The spin of four strongly repelling electrons on a seven-site cluster with 11 bonds

The seven sites have one orbital each, and the 11 bonds are 1–2–…–7, 1–6, 2–6, 4–6, 4–7 and 5–7. The Hamiltonian is H = −t Σ hᵢⱼ + U Σ nᵢ↑nᵢ↓, where hᵢⱼ = Σσ (c†ᵢσ cⱼσ + h.c.) hops along a bond. Here t = −1, so energies are in units of |t|.

This finite Hubbard model holds four electrons, and E(S) is its lowest energy with total spin S. Which spin does the ground state have at large U, and from which U on can that be proved?

Each U that suffices for the proof is rounded up, and any U up to which a trial state wins is rounded down. Ratios come from the printed numbers.

The one-electron levels are −2, −1.4142, −1 (twice), 0.5858, 1.4142 and 3.4142. The fully polarized state fills the lowest four, for an energy of −5.4142 at any U. Let T be the hopping, P project on states with no doubly occupied site, and Q = 1 − P. At U = ∞ only PTP is left.

S | multiplets in P | in Q | lowest of T | lowest of PTP
0 | 70 | 126 | −6.8284 | −4.8942
1 | 105 | 105 | −6.4142 | −5.2109
2 | 35 | 0 | −5.4142 | −5.4142

The quintet wins at U = ∞, and since that state feels no repulsion, its energy E* ≈ −5.4142 is an upper bound at every U. For another spin, let γ be the height of PTP above E*, and κ the depth of T below E*, so that Q(H − E*)Q ≥ U − κ. With B = QTP, the Schur complement shows that this spin lies above E* once U > κ + ‖B(PTP − E*)⁻¹B†‖, and more crudely once U > κ + ‖B‖²/γ. For S = 1 the crude value is about 1.0000 + 16.15/0.2033. Keeping all of QHQ gives the exact U at which the spin passes E*. Each value is rounded up and verified (0.06 s in all), and covers every larger U.

S | κ | γ | ‖B‖² | U that suffices: crude | with the resolvent | with all of QHQ
0 | 1.4142 | 0.5200 | 21.91 | 43.6 | 9.32 | 4.65
1 | 1.0000 | 0.2033 | 16.15 | 80.5 | 13.6 | 9.57

So the ground state is a quintet for every U ≥ 9.57. The crude test asks for 8.4 times that, and the resolvent for 1.42 times. A trial state with S = 1 beats E* at U = 9.56 and below. Uncertified values of E(S) − E*, for the spins that depend on U, are:

U | S = 0 | S = 1
0.5 | −1.076 | −0.829
1 | −0.791 | −0.687
2 | −0.357 | −0.474
5 | 0.025 | −0.160
10 | 0.227 | 0.008
20 | 0.360 | 0.103

Other electron numbers N < 7 go the same way.

N | E* | other S | κ | γ | ‖B‖² | U with the resolvent | with all of QHQ
2 | −3.4142 (S = 1) | 0 | 0.5858 | 0.2092 | 14.57 | 10.3 | 6.27
3 | −4.4142 (S = 3/2) | 1/2 | 1.0000 | 0.1033 | 15.67 | 19.9 | 16
5 | −5.0483 (S = 3/2) | 1/2 | 2.7801 | 0.1257 | 22.28 | 47.3 | 42.5
5 | the same | 5/2 | −0.2199 | 0.2199 | 0.00 | 0 | 0
6 | −3.4142 (S = 3) | 0 | 5.4142 | 0.0865 | 23.84 | 109 | 103
6 | the same | 1 | 5.4142 | 0.0664 | 21.02 | 114 | 107
6 | the same | 2 | 3.4142 | 0.0341 | 14.67 | 122 | 117